Width of the second band of the optical superlattice −10 cos 2x + 8 cos 10x

An atom on the infinite line has H = −d²/dx² + V with V = −10 cos 2x + 8 cos 10x, of period π, in recoil units. Bound the width of band 2, counting the lowest as 1.

Bounds are rounded outwards (lower ones down, upper ones up). Percentages, and bounds on the width for this V, come from the printed numbers.

V is even, so by Floquet theory gap n lies between the levels aₙ and bₙ that grow out of cos nx and sin nx. Band 2 runs from max(a₁, b₁) to min(a₂, b₂), and bounding all four as below shows that these are b₁ and b₂. Subdividing the period proves V ≥ v = −16.2, against −18 from the amplitudes alone.

b₁ is the lowest level among sin x, sin 3x, sin 5x, …, where
V sin x = 5 sin x − 5 sin 3x − 4 sin 9x + 4 sin 11x
V sin 3x = −5 sin x − 5 sin 5x − 4 sin 7x + 4 sin 13x
V sin 5x = −5 sin 3x − 4 sin 5x − 5 sin 7x + 4 sin 15x
V sin 7x = −4 sin 3x − 5 sin 5x − 5 sin 9x + 4 sin 17x
V sin 9x = −4 sin x − 5 sin 7x − 5 sin 11x + 4 sin 19x
Twice the mean of f(H − E)g, for f and g up to sin 9x, is the matrix

  [6 − E, −5, 0, 0, −4]
  [−5, 9 − E, −5, −4, 0]
  [0, −5, 21 − E, −5, 0]
  [0, −4, −5, 49 − E, −5]
  [−4, 0, 0, −5, 81 − E]

At E = 1.39 its pivots in Gaussian elimination (exact in sign) are 4.61, 2.19, 8.18, 15.8 and −1.68. As one is negative, min–max gives b₁ < 1.39. On the omitted waves H − E ≥ q² + v − E, where q ≥ 11 is the wave number. So the Schur complement is at least the matrix minus Σ uuᵀ/(q² + v − E), with u each wave's column of couplings. For the lower bound take E = 1.26:

omitted | u | denominator
sin 11x | (4, 0, 0, 0, −5) | 121 − 16.2 − 1.26 = 103.54
sin 13x | (0, 4, 0, 0, 0) | 169 − 16.2 − 1.26 = 151.54
sin 15x | (0, 0, 4, 0, 0) | 225 − 16.2 − 1.26 = 207.54
sin 17x | (0, 0, 0, 4, 0) | 289 − 16.2 − 1.26 = 271.54
sin 19x | (0, 0, 0, 0, 4) | 361 − 16.2 − 1.26 = 343.54

The entries that change are
(1, 1): 4.74 − 16/103.54 ≈ 4.58547
(1, 5): −4 + 20/103.54 ≈ −3.80684
(2, 2): 7.74 − 16/151.54 ≈ 7.63442
(3, 3): 19.74 − 16/207.54 ≈ 19.66291
(4, 4): 47.74 − 16/271.54 ≈ 47.68108
(5, 5): 79.74 − 25/103.54 − 16/343.54 ≈ 79.45197

The pivots become 4.59, 2.18, 8.21, 15.9 and 4.43. As none is negative, b₁ ≥ 1.26.

b₂ is the lowest level among sin 2x, sin 4x, sin 6x, …, where
V sin 2x = −5 sin 4x − 4 sin 8x + 4 sin 12x
V sin 4x = −5 sin 2x − 9 sin 6x + 4 sin 14x
V sin 6x = −9 sin 4x − 5 sin 8x + 4 sin 16x
V sin 8x = −4 sin 2x − 5 sin 6x − 5 sin 10x + 4 sin 18x
V sin 10x = −5 sin 8x − 5 sin 12x + 4 sin 20x
Up to sin 10x the matrix is

  [4 − E, −5, 0, −4, 0]
  [−5, 16 − E, −9, 0, 0]
  [0, −9, 36 − E, −5, 0]
  [−4, 0, −5, 64 − E, −5]
  [0, 0, 0, −5, 100 − E]

At E = 1.59 its pivots are 2.41, 4.04, 14.3, 0.197 and −28.3. As one is negative, b₂ < 1.59. For the lower bound take E = 1.47:

omitted | u | denominator
sin 12x | (4, 0, 0, 0, −5) | 144 − 16.2 − 1.47 = 126.33
sin 14x | (0, 4, 0, 0, 0) | 196 − 16.2 − 1.47 = 178.33
sin 16x | (0, 0, 4, 0, 0) | 256 − 16.2 − 1.47 = 238.33
sin 18x | (0, 0, 0, 4, 0) | 324 − 16.2 − 1.47 = 306.33
sin 20x | (0, 0, 0, 0, 4) | 400 − 16.2 − 1.47 = 382.33

The entries that change are
(1, 1): 2.53 − 16/126.33 ≈ 2.403348
(1, 5): 0 + 20/126.33 ≈ 0.158316
(2, 2): 14.53 − 16/178.33 ≈ 14.440279
(3, 3): 34.53 − 16/238.33 ≈ 34.462866
(4, 4): 62.53 − 16/306.33 ≈ 62.477769
(5, 5): 98.53 − 25/126.33 − 16/382.33 ≈ 98.290257

The pivots become 2.40, 4.04, 14.4, 0.177 and 52.1. As none is negative, b₂ ≥ 1.47.

So 0.08 ≤ b₂ − b₁ ≤ 0.33. With other numbers of waves in each sector:

waves | b₁ | b₂ | uncertainty/width | time
1 | [−9, 7] | [−3.7, 4.1] | 1.2×10⁴% | 3 ms
2 | [0.4, 2.3] | [1.1, 2.2] | 1473% | 2 ms
3 | [1.12, 1.78] | [1.37, 1.88] | 575% | 2 ms
4 | [1.22, 1.53] | [1.46, 1.60] | 221% | 2 ms
5 | [1.26, 1.39] | [1.47, 1.59] | 123% | 2 ms
6 | [1.273, 1.325] | [1.480, 1.497] | 34% | 3 ms
7 | [1.2773, 1.2811] | [1.4811, 1.4825] | 2.6% | 3 ms
8 | [1.27757, 1.27808] | [1.48120, 1.48149] | 0.39% | 2 ms
9 | [1.27758, 1.27770] | [1.481222, 1.481248] | 0.072% | 3 ms
10 | [1.277593, 1.277622] | [1.481222, 1.481248] | 0.027% | 3 ms
11 | [1.2775938, 1.2776027] | [1.4812228, 1.4812253] | 0.0056% | 3 ms
12 | [1.27759403, 1.27759446] | [1.48122292, 1.48122304] | 0.00027% | 3 ms

The width therefore lies in [0.20362846, 0.20362901], about 6.8% of the free value 4 − 1.

A band's Wannier function is centred on x = 0 if its two edges have the same parity, and on π/2 otherwise (Kohn, Zak). Certified with up to 24 waves, and rounded outwards:

band | bottom | top | centre
1 | a₀ ≥ −6.1212 | a₁ ≤ −6.1114 | 0
2 | b₁ ≥ 1.2775 | b₂ ≤ 1.4813 | 0
3 | a₂ ≥ 7.2931 | a₃ ≤ 9.2785 | 0
4 | b₃ ≥ 10.5455 | b₄ ≤ 14.4904 | 0

Changing one amplitude:

amplitude of cos 10x | width of band 2
−8 | [0.248, 0.249]
0 | [0.241, 0.242]
4 | [0.225, 0.226]
8 | [0.203, 0.204]
16 | [0.148, 0.149]
24 | [0.0933, 0.0934]